Lowest level of a quantum-well structure with 150 meV barriers

In this cross-section the outer rectangles reach to infinity. The inner columns are 6, 6 and 6 nm wide, and the inner rows, from the top, 8 and 6 nm high.

  1   [2]   3    4    5
 [6]  [7]  [8]  [9]  10
 11  [12] [13]  14   15
 16  [17]  18   19   20

Brackets mark the well material, with V = 0 and effective mass m = 0.067. Elsewhere V = 150 meV and m = 0.084. Bound the lowest level E of −∇·c∇ + V in the plane, where c = (38.1/m) meV·nm², and its binding energy below the continuum of the quantum wells. Where is the coarse lower bound's slack?

Bounds, including those on the binding energy, are rounded outwards (lower ones down, upper ones up). Gaps and binding energies come from the printed bounds.

In meV and nm, c = 568.7 in the well and 453.6 outside. Motion along any one column or row costs at least that line's one-dimensional lowest level ε.

line | well widths | ε ≥
column 1, 6, 11, 16 | 8 nm | 36.1
column 2, 7, 12, 17 | unbounded | 0
column 3, 8, 13, 18 | 14 nm | 16.5
column 4, 9, 14, 19 | 8 nm | 36.1
column 5, 10, 15, 20 | no well | 150
row 1, 2, 3, 4, 5 | 6 nm | 50.7
row 6, 7, 8, 9, 10 | unbounded | 0
row 11, 12, 13, 14, 15 | 12 nm | 20.8
row 16, 17, 18, 19, 20 | 6 nm | 50.7

The outermost lines put the continuum's edge between 36.1231 and 36.1232. With ε as the potential along the other axis, and the smaller c throughout, the adiabatic bound is E ≥ 17.8 by columns and 16.8 by rows. Hard walls around a 12×14 nm rectangle give E ≤ 568.7×85π²/7056 ≤ 67.7, too high to show binding.

Hersch's method gives each shared border its own number p, and adds p∫ψ² over that border to the energy on one side and −p∫ψ² on the other, which changes nothing in total. Each rectangle then separates into intervals with these Robin coefficients at their ends (c∂ψ/∂n + pψ = 0), and E is at least the lowest rectangle's level. The table gives each interval's two coefficients and its ground state, with rounded constants and coordinates measured within the rectangle, and adds up the exact levels, each rounded down.

rectangle | x ends: ground state | y ends: ground state | level ≥
1 | (open, −146): exp(0.322x) | (−188, open): exp(−0.414y) | 150 − 47.0 − 78.0 = 25.0
2 | (146, 148): cos(0.261x − 0.78) | (−90, open): exp(−0.158y) | 38.5 − 14.3 = 24.2
3 | (−148, 6): cosh(0.337(6−x) + 0.039) | (−182, open): exp(−0.401y) | 150 − 51.6 − 73.1 = 25.3
4 | (−6, 184): sin(0.180(6−x) + 0.42) | (−252, open): exp(−0.556y) | 150 + 14.6 − 140.1 = 24.5
5 | (−184, open): exp(−0.406x) | (−152, open): exp(−0.335y) | 150 − 74.7 − 51.0 = 24.3
6 | (open, −62): exp(0.109x) | (174, 188): cos(0.234y − 0.92) | −6.8 + 31.1 = 24.3
7 | (62, 18): cos(0.144x − 0.65) | (34, 90): cos(0.149y − 0.38) | 11.7 + 12.6 = 24.3
8 | (−18, 86): cos(0.110x + 0.28) | (34, 182): sin(0.175(8−y) + 0.50) | 6.9 + 17.4 = 24.3
9 | (−86, 262): sinh(0.106(6−x) + 0.23) | (136, 252): sin(0.235(8−y) + 0.49) | −6.5 + 31.3 = 24.8
10 | (−262, open): exp(−0.578x) | (180, 152): sin(0.245y + 0.55) | 150 − 151.4 + 27.1 = 25.7
11 | (open, −160): exp(0.353x) | (34, −174): cosh(0.389y + 0.20) | 150 − 56.5 − 68.5 = 25.0
12 | (160, 16): cos(0.188x − 0.98) | (104, −34): sin(0.0875y + 0.45) | 20.1 + 4.3 = 24.4
13 | (−16, 196): sin(0.160(6−x) + 0.44) | (200, −34): sin(0.131y + 0.36) | 14.6 + 9.7 = 24.3
14 | (−196, 154): cosh(0.433(6−x) + 1.1) | (172, −136): sinh(0.298y + 1.1) | 150 − 85.0 − 40.3 = 24.7
15 | (−154, open): exp(−0.340x) | (122, −180): cosh(0.398y + 0.82) | 150 − 52.3 − 72.0 = 25.7
16 | (open, −236): exp(0.520x) | (open, −34): exp(0.0750y) | 150 − 122.8 − 2.6 = 24.6
17 | (236, 130): cos(0.278x − 0.98) | (open, −104): exp(0.183y) | 43.9 − 19.1 = 24.8
18 | (−130, 166): sinh(0.284(6−x) + 1.0) | (open, −200): exp(0.441y) | 150 − 36.7 − 88.2 = 25.1
19 | (−166, 204): sinh(0.365(6−x) + 1.1) | (open, −172): exp(0.379y) | 150 − 60.5 − 65.3 = 24.2
20 | (−204, open): exp(−0.450x) | (open, −122): exp(0.269y) | 150 − 91.8 − 32.9 = 25.3

Hence E ≥ 24.2, set by rectangles 2 and 19. Subdividing tightens this. Each row below uses the optimal p on its grid for the lower bound, and Rayleigh–Ritz with piecewise biquadratic functions for the upper one. Those end in exponential tails.

parts per inner side | per open side | numbers p | lower | upper | gap/binding | time
1 | 1 | 31 | 24.48 | 27.43 | 28% | 5 ms
2 | 2 | 142 | 25.19 | 25.71 | 4.9% | 20 ms
4 | 4 | 604 | 25.391 | 25.480 | 0.84% | 40 ms
8 | 8 | 2488 | 25.450 | 25.474 | 0.23% | 0.2 s
16 | 17 | 10676 | 25.4674 | 25.4733 | 0.055% | 1.2 s

It binds by 10.6498 to 10.6558 meV (the table divides by the first), where the adiabatic bound allows 18.4 and the certificate 12.0.

With undivided rectangles, the best p makes all 20 levels equal, and their Lagrange multipliers act as probabilities. On the best trial state the 20 inequalities have a total slack of 25.4733 − 24.48 ≈ 0.99. The shares, uncertified, are:

rectangle | multiplier | trial probability | slack
7 | 26.4% | 28.2% | 8.9%
8 | 20.0% | 21.1% | 5.8%
12 | 12.4% | 12.4% | 5.5%
6 | 14.3% | 12.4% | 10.0%
13 | 10.0% | 10.0% | 3.9%
2 | 5.8% | 4.7% | 7.5%
9 | 4.2% | 4.2% | 2.5%
17 | 2.4% | 2.0% | 2.3%
11 | 1.2% | 1.3% | 18.5%
3 | 0.9% | 1.1% | 10.8%
1 | 0.9% | 0.9% | 12.1%
14 | 0.6% | 0.7% | 5.0%
18 | 0.5% | 0.6% | 5.4%
4 | 0.1% | 0.2% | 0.8%
16 | 0.2% | 0.1% | 0.8%
the other five together | 0.1% | 0.1% | 0.2%